An electron in a hard sphere with a rhombic field

In atomic units and without spin, H = ½p² + 10(x² − y²) in the continuum ball r < 1, with ψ = 0 at its wall. Enclose E, the lowest level with L_z ≡ 0 mod 2, even parity in y and even parity in z. Levels are counted within that sector.

Bounds are rounded outwards (lower ones and floors down, upper ones up). Gaps come from the printed numbers.

Split off U = 10(x² − y²), which is at least −10 in the ball. The rest separates, and local energies bound its first levels:
level | orbital (m) | at least | with U = −10
1 | 1s | 4.93 | −5.07
2 | 3d (0) | 16.60 | 6.60
3 | 3d (2) | 16.60 | 6.60
4 | 2s | 19.73 | 9.73
5 | 5g (0) | 33.47 | 23.47

Try f = (1 − r)Y(0, 0), where Y(ℓ, m) are normalized spherical harmonics with Condon–Shortley signs, taken real and going as cos mφ.
  (x² − y²)Y(0, 0) = r²[(2√15/15)Y(2, 2)], and ⟨r²⟩ = 2/7.
With ⟨½p²⟩ = 5, E ≤ 5, and the variance is 8.175. Temple's bound E ≥ ⟨H⟩ − variance/(ρ − ⟨H⟩) needs a floor ρ under level 2 but above ⟨H⟩, and 6.60 is one.

To raise it, replace U by sU − 10(1 − s), so that every level rises with s. A floor ρ for one level then stays valid at larger s. There, each negative root of (H − ρ)v = μ(H − ρ)²v in a basis gives a floor ρ + 1/μ for one of the levels below (Lehmann). With 168 polynomials, and each s chosen beforehand from their Ritz values:
s | floor used | new floors, from level 1 | seconds, given the matrices
1 | 23.47 for level 5 | 4.67, 14.82, 17.50, 20.38 | 0.01
With ρ = 14.82 as the floor for level 2, the single function f gives E ≥ 5.000 − 8.175/9.82 ≥ 4.16. Three orthogonal functions, each normalized, do better:
function | row of H | row of H² | coefficient
(1 − r)Y(0, 0) | 5.000, 1.782, 0 | 33.175, 42.762, 15.474 | 30
r²(1 − r)Y(2, 2) | 1.782, 18.000, 6.514 | 42.762, 470.383, 812.902 | −4
r²(1 − r)(r − 7/10)Y(2, 2) | 0, 6.514, 48.190 | 15.474, 812.902, 4002.727 | 1
That mixture has ⟨H⟩ ≈ 4356.398/917 ≈ 4.751, ⟨H²⟩ ≈ 25548.699/917 ≈ 27.861 and variance 5.29, so 4.22 ≤ E ≤ 4.76.

Lehmann's lower bound is Temple's for the best mixture. Here it and Ritz's upper bound use polynomials in r, x, y and z that vanish at the wall, and Δ ≈ 10.2 is the distance to level 2.
degree | functions | Lehmann from 6.60 | Lehmann from 14.82 | Ritz | gap/Δ | seconds, given the matrices
1 | 1 | −0.2 | 4.16 | 5.01 | 0.083 | 0.004
2 | 2 | −0.1 | 4.17 | 5.01 | 0.082 | 0.004
3 | 5 | 3.96 | 4.644 | 4.699 | 0.0054 | 0.004
4 | 8 | 4.54 | 4.666 | 4.678 | 0.0012 | 0.003
5 | 14 | 4.642 | 4.6705 | 4.6724 | 1.9e-4 | 0.004
7 | 30 | 4.67129 | 4.671685 | 4.671719 | 3.3e-6 | 0.004
9 | 55 | 4.6717115 | 4.67171313 | 4.67171351 | 3.7e-8 | 0.005

The best function has ⟨x² − y²⟩ ≈ −0.0539 (f has 0), and its largest weights are 0.9771 on Y(0, 0), 0.0224 on Y(2, 2), 3.6e-4 on Y(2, 0), 1.2e-4 on Y(4, 4) and 3.8e-6 on Y(4, 0) (uncertified).

Scaling the applied field:
factor | steps in s | level 2's floor before | after | lower | upper
0.1 | 0 | 15.60 | 15.60 | 4.9322 | 4.9323
0.3 | 2 | 13.60 | 16.01 | 4.9116 | 4.9117
0.7 | 1 | 9.60 | 15.41 | 4.8075 | 4.8076
1 | 1 | 6.60 | 14.82 | 4.6717 | 4.6718
1.3 | 2 | 3.60 | 14.21 | 4.4826 | 4.4827